A stack of two layers of electrons

Fermions with the Coulomb interaction fill parallel planes, each with density 1/(πr_s²) and a neutralizing background in that plane, with no tunnelling. In Hartree units, we bound the ground-state energy per particle, ε, for d = 2, 5 and 8.

Layer | Height z | Charge | r_s | Flavours | Principal masses
1 | 0 | −1 | 3 | 2 | 1, 2
2 | d | −1 | 3 | 6 | 2

Bounds on ε are rounded outwards (lower ones down, upper ones up). Gaps and the trial's gain come from the printed numbers.

A layer with ν flavours has kinetic energy at least t = 1/(ν m r_s²), and its Fermi sea has the exchange energy −8/(3π√ν r_s), with m the masses' geometric mean and exchange reduced by the ellipse. From above, each layer is independently a sea, a polarized sea or a crystal (a polarized determinant of Gaussians on a triangular lattice). Let x be its share of the particles.

Layer | Share x | t | Exchange | Best state | Kinetic | Potential
1 | 1/2 | 0.0393 | −0.199 | polarized | 0.0786 | −0.2808
2 | 1/2 | 0.00926 | −0.116 | crystal | 0.0704 | −0.3061
So Σxt = 0.0243 and ε ≤ −0.218.

From below (Onsager, Lieb–Narnhofer), smear each charge of layer i, and its background, over a ball of radius Rᵢ, and let zᵢⱼ be the layers' distances. By Newton's theorem that can only lower repulsion. The smeared energy is positive, once the self-energies 3x/(5R) are added. A sheet's potential is −2πn|z|, so unsmearing the backgrounds costs xᵢ⟨|zᵢⱼ + h − h′| − zᵢⱼ⟩/r_s,j² for each ordered pair of layers, h and h′ being heights in their balls. Within a layer that's 18xR/(35r_s²). For hollow shells 3/5 and 18/35 become 1/2 and 2/3.

d = 2 | 1 | 2
R | 2.6 | 2.6
R/r_s | 0.87 | 0.87
self-energy | 0.1154 | 0.1154
own background | 0.0743 | 0.0743
The overlap 1–2 (2.6 + 2.6 > 2) costs 0.0191. So ε ≥ 0.0243 − 0.2308 − 0.1486 − 0.0191, which certifies −0.375.

d = 5 | 1 | 2
R | 3.2 | 3.2
R/r_s | 1.1 | 1.1
self-energy | 0.0938 | 0.0938
own background | 0.0914 | 0.0914
The overlap 1–2 (3.2 + 3.2 > 5) costs 0.0002. So ε ≥ 0.0243 − 0.1876 − 0.1828 − 0.0002, which certifies −0.347.

d = 8 | 1 | 2
R | 3.2 | 3.2
R/r_s | 1.1 | 1.1
self-energy | 0.0938 | 0.0938
own background | 0.0914 | 0.0914
No two layers' balls overlap. So ε ≥ 0.0243 − 0.1876 − 0.1828, which certifies −0.347.

ε ≥ | d = 2 | d = 5 | d = 8
equal shells | −0.392 (R = 2.1) | −0.361 (R = 2.6) | −0.361 (R = 2.6)
unequal shells | −0.392 | −0.361 | −0.361
unequal balls | −0.375 | −0.347 | −0.347
best gap/0.242, the trial's gain over Σxt | 65% | 53% | 53%